Quantum Max Cut on a graph with 10 vertices and 16 edges

On 10 qubits, hᵢⱼ = (1 − SWAPᵢⱼ)/2 projects on a singlet. Bound the top eigenvalue λ of Σ hᵢⱼ over the 16 edges 1–2, 2–3, 2–4, 2–5, 2–6, 2–7, 2–8, 2–10, 6–7, 6–9, 6–10, 7–8, 7–9, 8–9, 8–10, 9–10.

Bounds are rounded outwards (lower ones down, upper ones up). Percentages come from the printed bounds, and the share of λ that the matching achieves is rounded down.

Any state's score bounds λ from below. A maximum cut, {1,3,4,5,7,9,10} | {2,6,8}, misses 2–6, 2–8, 7–9, 9–10, and scores 12/2 as a product state. Singlets on the matching 2–10, 6–9, 7–8 leave 1/4 on the other edges, and score 3 + 13/4 = 6.25.

From above, a star of d edges has Σh ≤ (d+1)/2, so the positive parts of 2⟨h⟩ − 1 form a fractional matching. Its dual, yᵢ + yⱼ ≥ 1 with y = 1 on {2} and 1/2 on {6…10} (0 elsewhere), gives λ ≤ (16 + 3.5)/2 = 9.75.

Squares of Hermitian operators are nonnegative, and expand by h² = h and {hᵢⱼ, hᵢₖ} = (hᵢⱼ + hᵢₖ − hⱼₖ)/2. Images are under the 192 symmetries generated by (7 10), (6 7)(8 10), (4 5), (3 4) and (1 3).
  (7 − 2(h₁,₂ + h₂,₃ + h₂,₄ + h₂,₅) − (h₂,₆ + h₂,₇ + h₂,₈ + h₂,₁₀))² ≤ 49 − 14(h₁,₂ + h₂,₃ + h₂,₄ + h₂,₅) − 7.5(h₂,₆ + h₂,₇ + h₂,₈ + h₂,₁₀) − 0.5(h₆,₇ + h₆,₁₀ + h₇,₈ + h₈,₁₀) (non-edges dropped), weight 16
  (2 − (h₂,₆ + h₆,₇ + h₆,₉ + h₆,₁₀))² = 4 − 1.5(h₂,₆ + h₆,₇ + h₆,₉ + h₆,₁₀) − 0.5(h₂,₇ + h₂,₉ + h₂,₁₀ + h₇,₉ + h₇,₁₀ + h₉,₁₀), weight 8, 4 images
  (6 − 2h₂,₆ − 3(h₆,₇ + h₆,₉ + h₆,₁₀))² = 36 − 11h₂,₆ − 15(h₆,₇ + h₆,₉ + h₆,₁₀) − 3(h₂,₇ + h₂,₉ + h₂,₁₀) − 4.5(h₇,₉ + h₇,₁₀ + h₉,₁₀), weight 5, 4 images
  (3 − 2(h₆,₇ + h₆,₉ + h₇,₉))² = 9 − 6(h₆,₇ + h₆,₉ + h₇,₉), weight 7, 4 images
The weighted sum is ≥ 0, with constant 16×49 + 4×8×4 + 4×5×36 + 4×7×9 = 1884. Dropping non-edges, each coefficient of −h should reach 224:
  1–2, 2–3, 2–4, 2–5: 16×14 = 224
  2–6, 2–7, 2–8, 2–10: 16×7.5 + 8×1.5 + 2×8×0.5 + 5×11 + 2×5×3 = 225
  6–7, 6–10, 7–8, 8–10: 16×0.5 + 2×8×1.5 + 2×5×15 + 7×6 = 224
  6–9, 7–9, 8–9, 9–10: 8×1.5 + 2×8×0.5 + 5×15 + 2×5×4.5 + 2×7×6 = 224
So λ ≤ 1884/224 < 8.4108.

Diagonalization certifies 7.90901 ≤ λ ≤ 7.90902. Measured from the lower end, the stars are 23% off and these squares 6.3%. At level k of a hierarchy, a semidefinite program finds the best sum of squares of degree-k polynomials in Paulis or swaps:
  Pauli level 1 (9 moments): λ ≤ 11.5001, 45% off
  swap level 1 (46 moments): λ ≤ 7.9422, 0.42% off
  Pauli level 2 (46 moments): λ ≤ 7.9285, 0.25% off
  swap level 1 plus products of two edges (75 moments, 0.1 s): λ ≤ 7.90902, <0.001% off

Uncertified ⟨h⟩ at swap level 1 (in brackets, the top eigenstate), for one edge of each symmetry class: 0.59 (0.58) on 1–2, 0.39 (0.40) on 2–6, 0.54 (0.50) on 6–7, 0.47 (0.49) on 6–9. The relaxation puts 4.035 on the 10 pairs within {6…10}, where a total spin ≥ 1/2 allows (5 − 1)(5 + 3)/8 = 4. That constraint alone gives 7.9307, closing 35% of the gap. Summed before rounding, the relaxation puts 4.035 on 6–7, 6–9, 6–10, 7–8, 7–9, 8–9, 8–10, 9–10, whose top eigenvalue is ≈ 4.000. That constraint alone gives 7.9307, closing 35% of the gap.

Total spin 5 scores 0. For each lower total spin S, the top eigenvalue, and its bound from swap level 1 with ⟨hS²⟩ = S(S+1)⟨h⟩ imposed:
  S = 4, irrep [9,1], dimension 10 − 1 = 9: x/2 ≈ 4.562, where x² − 10x + 8 = 0; bound 4.562
  S = 3, irrep [8,2], dimension 45 − 10 = 35: x/2 ≈ 6.957, where x³ − 24x² + 155x − 204 = 0; bound 6.960
  S = 2, irrep [7,3], dimension 120 − 45 = 75: 7.909; bound 7.920
  S = 1, irrep [6,4], dimension 210 − 120 = 90: 7.500; bound 7.618
  S = 0, irrep [5,5], dimension 252 − 210 = 42: 7; bound 7.126
Only S = 2 has a bound reaching λ.

By the printed squares alone, the matching achieves 6.25/8.4108 ≥ 74.3% of λ.